Partition function of an Ising antiferromagnet on the Pappus graph

Spins σ = ±1 on sites a to r have H = −ΣJσσ′ over 27 bonds.
J = −1: ab, af, ar, bc, bi, cd, cn, de, dk, ef, ep, fg, gh, gl, hi, ho, ij, jk, jq, kl, lm, mn, mr, no, op, pq, qr
Bound ln Z at kT = 1.

Bounds are rounded outwards (lower ones down, upper ones up), and the gaps between them come from the printed numbers.

As a trial state, keep only the tree af, ar, bi, cn, de, ep, fg, gh, gl, hi, ho, ij, jq, kl, lm, no, op. Correlations multiply along it, with t = tanh(1) = 0.76159, so the other bonds' J⟨σσ⟩ are: ab via fghi, t⁵; bc via ihon, t⁵; cd via nope, t⁵; dk via epohgl, t⁷; ef via pohg, t⁵; jk via ihgl, t⁵; mn via lgho, t⁵; mr via lgfa, t⁵; pq via ohij, t⁵; qr via jihgfa, t⁷. Gibbs–Bogoliubov adds (8t⁵ + 2t⁷)/T to 18 ln 2 + 17 ln cosh(1), so ln Z ≥ 22.197. Retuning the tree's correlations gives 27.712, with gh moving most, to below −0.9999.

If a random tree contains each bond with probability ρ, then H is the mean of tree models with couplings J/ρ, and convexity bounds ln Z from above. With the two trees
ab, af, bc, bi, cn, dk, ep, gh, hi, ho, ij, jk, kl, mr, op, pq, qr
ab, ar, bi, cd, de, dk, ef, ep, fg, gl, ho, ij, jq, lm, mn, no, pq
equally likely, ln Z ≤ 18 ln 2 + 7 ln cosh(1) + 10 ln cosh(2) ≤ 28.764. Over all 1,259,712 spanning trees, ρ is the effective resistance: 17/27 on every bond. That gives 28.389.

Any n sites can hold Σρ ≤ n − 1, and within that limit the best ρ evens out |J|/ρ. The densest part is the whole graph, with Σ|J| = 27 for 17 tree bonds. So ln Z ≤ 18 ln 2 + 17 ln cosh(27/17) ≤ 28.389, whatever the signs.

Splitting Z by the relative signs of some spins merges them into one, which feels the sum of their fields. Each line bounds one branch's ln Z with its own best ρ, after any constant ΣJσσ′/T among the merged spins.
a = c: field −2b − d − f − n − r; 17 ln 2 + ln cosh(2) + 15 ln cosh(5/3) ≤ 28.2371
a = −c: field d − f + n − r; 17 ln 2 + 15 ln cosh(8/5) + ln cosh(1) ≤ 26.4194
a = c = e: field −2b − 2d − 2f − n − p − r; 16 ln 2 + 3 ln cosh(2) + 12 ln cosh(7/4) ≤ 28.105
a = c = −e: field −2b − n + p − r; 16 ln 2 + ln cosh(2) + 12 ln cosh(19/12) + 2 ln cosh(1) ≤ 24.461
a = −c = e: field −2f + n − p − r; 16 ln 2 + ln cosh(2) + 12 ln cosh(19/12) + 2 ln cosh(1) ≤ 24.461
a = −c = −e: field 2d + n + p − r; 16 ln 2 + ln cosh(2) + 12 ln cosh(19/12) + 2 ln cosh(1) ≤ 24.461
a = c = e = m: field −2b − 2d − 2f − l − 2n − p − 2r; 15 ln 2 + 5 ln cosh(2) + 9 ln cosh(17/9) ≤ 27.988
a = c = e = −m: field −2b − 2d − 2f + l − p; 15 ln 2 + 3 ln cosh(2) + 9 ln cosh(5/3) + 2 ln cosh(1) ≤ 24.317
a = c = −e = m: field −2b − l − 2n + p − 2r; 15 ln 2 + 3 ln cosh(2) + 9 ln cosh(5/3) + 2 ln cosh(1) ≤ 24.317
a = c = −e = −m: field −2b + l + p; 15 ln 2 + ln cosh(2) + 9 ln cosh(13/9) + 4 ln cosh(1) ≤ 20.707
a = −c = e = m: field −2f − l − p − 2r; 15 ln 2 + 2 ln cosh(2) + 9 ln cosh(14/9) + 3 ln cosh(1) ≤ 22.503
a = −c = e = −m: field −2f + l + 2n − p; 15 ln 2 + 2 ln cosh(2) + 5 ln cosh(8/5) + 4 ln cosh(3/2) + 3 ln cosh(1) ≤ 22.505
a = −c = −e = m: field 2d − l + p − 2r; 15 ln 2 + 2 ln cosh(2) + 5 ln cosh(8/5) + 4 ln cosh(3/2) + 3 ln cosh(1) ≤ 22.505
a = −c = −e = −m: field 2d + l + 2n + p; 15 ln 2 + 2 ln cosh(2) + 9 ln cosh(14/9) + 3 ln cosh(1) ≤ 22.503
The table sums Z over these branches and those of further splits, giving each its own retuned tree for the lower bound. The spins are picked greedily for the upper bound, in an untimed search. Gaps are relative to ln Z − 18 ln 2, which by enumeration is 15.273.
spins merged | ln Z ≥ | ln Z ≤ | gap | time
ac | 27.737 | 28.388 | 4.3% | 0.2 s
ace | 27.741 | 28.181 | 2.9% | 0.3 s
acem | 27.743 | 28.054 | 2.0% | 0.6 s
acemg | 27.744 | 27.987 | 1.6% | 0.9 s
acemgo | 27.746 | 27.876 | 0.85% | 2 s
acemgoi | 27.747 | 27.851 | 0.68% | 3 s
acemgoik | 27.749 | 27.786 | 0.24% | 3 s

Of 18 rings of 6 bonds, none is frustrated. Enumeration gives the levels −27 (×2), −21 (×36), −19 (×54), −17 (×108), … and ln Z = 27.750. Bethe's choice ρ = 1 gives 24.189, which the bounds already show to be too low. At other temperatures, without branching, ln Z is bounded as follows.
T | tree ≥ | exact | reweighted ≤
4 | 13.00 | 13.32 | 13.79
2 | 14.67 | 16.02 | 17.36
1/2 | 54.69 | 54.69 | 54.73
1/4 | 108.69 | 108.69 | 108.70